Two fermions and an impurity in a one-dimensional trap

Two identical fermions A of mass 1 and an atom B of mass 1 move on a continuous line, each in a harmonic trap with ħ = ω = 1. Pairs repel by gδ(x − x′), with g(AB) = 10. E is the second level of even parity of the internal motion, without the centre of mass's ½.

Bounds are rounded outwards (lower ones down, upper ones up); a tiny safety margin can shift even round values. Gaps come from the printed numbers.

In mass-scaled coordinates this is a plane oscillator, where a pair of reduced mass μ makes a δ line of strength γ = g√μ: 10√(1/2) = 7.0711 for AB. Each ordering fills a wedge of angle φ, with cos²φ = (1/2) × (1/2)/1² = 1/4 (60.00°) for AAB and cos²φ = (1/2) × (1/2)/1² = 1/4 (60.00°) for ABA. Free levels are 3, 5, 5, 7, 7, 7, 9, 9, …, and hard cores on all three pairs give 3 + 180°/60.00° in AAB, so 5 ≤ E ≤ 6.

In the free states with (3, 1) and (1, 3) quanta along and across AA, √π V = 2 × 7.0711 × [[0.3457, 0.0527], [0.0527, 0.5801]] ≈ [[4.889, 0.745], [0.745, 8.204]], with eigenvalues 4.729 and 8.364, so first order estimates 5 + 4.729/√π = 7.668, beyond even the hard-core value.

Weinstein weakens each line by letting it act on only n Hermite modes. With G their free resolvent, each negative eigenvalue of 1/γ + G(ε) is a level lifted above ε. One mode for each line lifts this level by less than 0.01.

Rayleigh–Ritz with polynomials in each wedge's polar coordinates gives upper bounds. Gaps are relative to the shift from 5, about 0.847.
n | trial functions | lower | upper | gap | time
1 | hard cores | 5.00 | 6.00 | 118% | 40 ms
2 | hard cores | 5.30 | 6.00 | 83% | 40 ms
4 | 36 | 5.8465 | 5.8556 | 1.1% | 50 ms
8 | 78 | 5.84656692 | 5.84656698 | 7.1×10⁻⁶% | 60 ms
So 5.84656692 ≤ E ≤ 5.84656698.

The same methods enclose the other low levels of this symmetry.
level | free | bounds (lower at n = 8) | all cores hard
lowest | 3 | [3.871366, 3.871367] | 1 + 180°/60.00° ≈ 4.000 in AAB
third | 5 | [6.514464, 6.514465] | 1 + 360°/60.00° ≈ 7.000 in AAB
fourth | 7 | [7.000000, 7.000001] | 1 + 360°/60.00° ≈ 7.000 in ABA
fifth | 7 | [7.825223, 7.825224] | 5 + 180°/60.00° ≈ 8.000 in AAB
sixth | 7 | [8.471065, 8.471071] | 3 + 360°/60.00° ≈ 9.000 in AAB

Scaling all couplings:
g(AB) | lower at n = 16 | upper
1 | 5.2529329 | 5.2529331
5 | 5.7130949 | 5.7130950
20 | 5.9213604 | 5.9213605
100 | 5.9840517 | 5.9840518